³²P in the d5/2–s1/2–d3/2 shell model with pairing and quadrupole forces

³²P is modelled as seven protons and nine neutrons outside an inert ¹⁶O core, in the finite basis of the orbits 0d5/2, 1s1/2 and 0d3/2 at ε = 0, 0.9 and 5.1 MeV. They interact only through isovector pairing of time-reversed states, with G = 0.5 MeV (so that a J = 0 pair in one orbit gains (j + ½)G), and the force −0.4 MeV·(r₁r₂/b²)² P₂(cos θ₁₂) between distinct nucleons, for oscillator orbitals of length b. Bound the ground-state energy E, the lowest of 20,564 levels.

Bounds are rounded outwards (lower ones down, upper ones up). Gaps come from the printed numbers, and each set of other percentages is rounded to sum to 100%, counting any unlisted rest.

Diagonal elements of the interaction V, in MeV:
d5/2–d5/2, J = 0…5: −2.62, −0.74, −0.11, 0.46, 0.56, −0.40
d5/2–s1/2, J = 2, 3: 0.16, −0.80 (T = 0) and −0.16, 0.80 (T = 1)
d5/2–d3/2, J = 1…4: −0.87, 0.30, 0.43, −0.40 (T = 0) and −0.70, −0.08, 0.80, −0.16 (T = 1)
s1/2–s1/2, J = 0, 1: −0.50, 0
s1/2–d3/2, J = 1, 2: −0.80, −0.16 (T = 0) and 0.80, 0.16 (T = 1)
d3/2–d3/2, J = 0…3: −1.98, −0.20, 0.59, −0.20
Between J = 0 pairs in d5/2, s1/2, d3/2, V ≈ [−2.62, −2.25, −1.57; −2.25, −0.50, −1.84; −1.57, −1.84, −1.98].

Average over all determinants of protons (d5/2)⁶ (s1/2)¹, neutrons (d5/2)⁶ (s1/2)² (d3/2)¹. Pair counts times means of the unrounded V, isospin 0 then 1, are 21·(−0.160) + 45·0.124 for d5/2–d5/2, 9·(−0.400) + 27·0.400 for d5/2–s1/2, 3·(−0.070) + 9·0.070 for d5/2–d3/2, 1.5·0 + 1.5·(−0.500) for s1/2–s1/2 and 0.5·(−0.400) + 2.5·0.400 for s1/2–d3/2. With Σε = 7.8, this centroid, which E can't exceed, is about 17.69.

H is the sum over 120 pairs of V + (ε₁ + ε₂)/15, whose lowest eigenvalues, with their (J, T), are at least −5.351 (0, 1), −2.412 (1, 0), −1.764 (3, 0), −1.647 (2, 1), −1.564 (2, 0) and −1.441 (1, 0). So E ≥ 120·(−5.351) ≥ −642.12. By Yang's bound one pair state holds at most 16·10/(2·24) = 10/3 pairs, so filling the multiplets gives E ≥ 10·(−5.351) + 10·(−2.412) + (70/3)·(−1.764) + 50·(−1.647) + (50/3)·(−1.564) + 10·(−1.441) ≥ −241.62.

Minimizing ⟨H⟩ over two-body density matrices that obey necessary conditions gives a lower bound. Coupled to good angular momentum, the matrix has 63 entries, with ⟨T²⟩ ≥ 2. D, Q and G require ⟨O†O⟩ ≥ 0 for O = aa, a†a† and a†a, and T1 and T2 require ⟨O†O + OO†⟩ ≥ 0 for a†a†a† and a†a†a, in blocks labelled by the rank and isospin of O. Where a row's optimum clearly violates a block not yet imposed, one is named. The last row gives up isospin averaging, to fix exactly Z = 7 valence protons.
conditions | blocks, largest size | E ≥ | gap | violated eigenvalue | time
D | 10, 5 | −642.02 | 9645% | G(1, 0): −14 | 30 ms
DQ | 20, 5 | −122.01 | 1964% | G(1, 0): −3.0 | 50 ms
DG | 22, 8 | −13.56 | 362% | Q(1, 0): −0.25 | 70 ms
DQG | 32, 8 | −1.23 | 179% | T2(1/2, 1/2): −0.19 | 80 ms
+T1 | 45, 22 | −0.28 | 165% | T2(1/2, 1/2): −0.11 | 0.2 s
+T2 | 60, 66 | 4.51 | 95% | – | 1 s
+sharp Z | 64, 130 | 5.57 | 79% | – | 12 s
From above, Hartree–Fock (0.7 s) gives 15.26 and diagonalization (20,564 states, 4 s) gives 10.92. So 5.57 ≤ E ≤ 10.92 MeV, with the lower bound from the +sharp Z row, whose own certificate isn't printed. Gaps to that upper bound are shares of 6.77 MeV, the trial state's gain below the centroid.

In the trial state, the DQG certificate's squares make up its gap of 12.15 MeV (G 67%, Q 33%). Of its 12 G blocks, these matter most. Listed, from unrounded values, are the lowest eigenvalue at the DQ optimum, the MeV lost if the block is dropped, its squares' value in the trial state, and the main transitions in its leading square (where that is well determined).
block | eigenvalue | loss | value | transitions
(1, 0) | −2.97 | 12 | 2.04 | 76% d5/2→d5/2, 22% d3/2→d3/2
(1, 1) | −0.66 | 2.8 | 2.45 | 49% d3/2→d5/2, 21% s1/2→s1/2, 19% d5/2→d5/2
(2, 0) | −2.71 | 1.3 | 1.55 | 54% d3/2→d5/2, 12% d5/2→d3/2, 10% s1/2→d3/2
(3, 0) | −2.48 | 0.93 | 0.99 | 91% d3/2→d3/2, 6% d3/2→d5/2
(5, 0) | −1.35 | 0.21 | 0.41 | 100% d5/2→d5/2
(4, 0) | −1.82 | 0.10 | 0.40 | 82% d3/2→d5/2, 18% d5/2→d3/2
(2, 1) | −0.60 | 0.040 | 0.18 | 33% d3/2→s1/2, 30% d3/2→d5/2, 29% s1/2→d5/2
(0, 0) | 2.30 | 0.0079 | 0.06 | –

The orbits' occupations (uncertified), and the number of pairs in the fullest J = 0 isotriplet, with I the total spin:
optimum | d5/2 | s1/2 | d3/2 | pairs | ⟨I²⟩
DQ | 9.29 | 2.02 | 4.69 | 28.79 | −225.6
DQG | 9.37 | 2.38 | 4.25 | 4.25 | 0.0
+T1 | 9.20 | 2.70 | 4.10 | 4.30 | 0.0
+T2 | 9.94 | 2.84 | 3.22 | 3.39 | 1.2
Hartree–Fock | 10.12 | 2.66 | 3.22 | 2.25 | 17.0
diagonalization | 10.21 | 2.70 | 3.09 | 2.68 | 0.0

With ⟨H⟩ ≤ 10.92 added, the last rung proves that the lowest state has, on average, 7.76 to 11.70 nucleons in d5/2, 0.74 to 3.95 in s1/2 and 1.47 to 5.64 in d3/2. So d5/2 holds at least 0.30 fewer than the 12 of simple filling.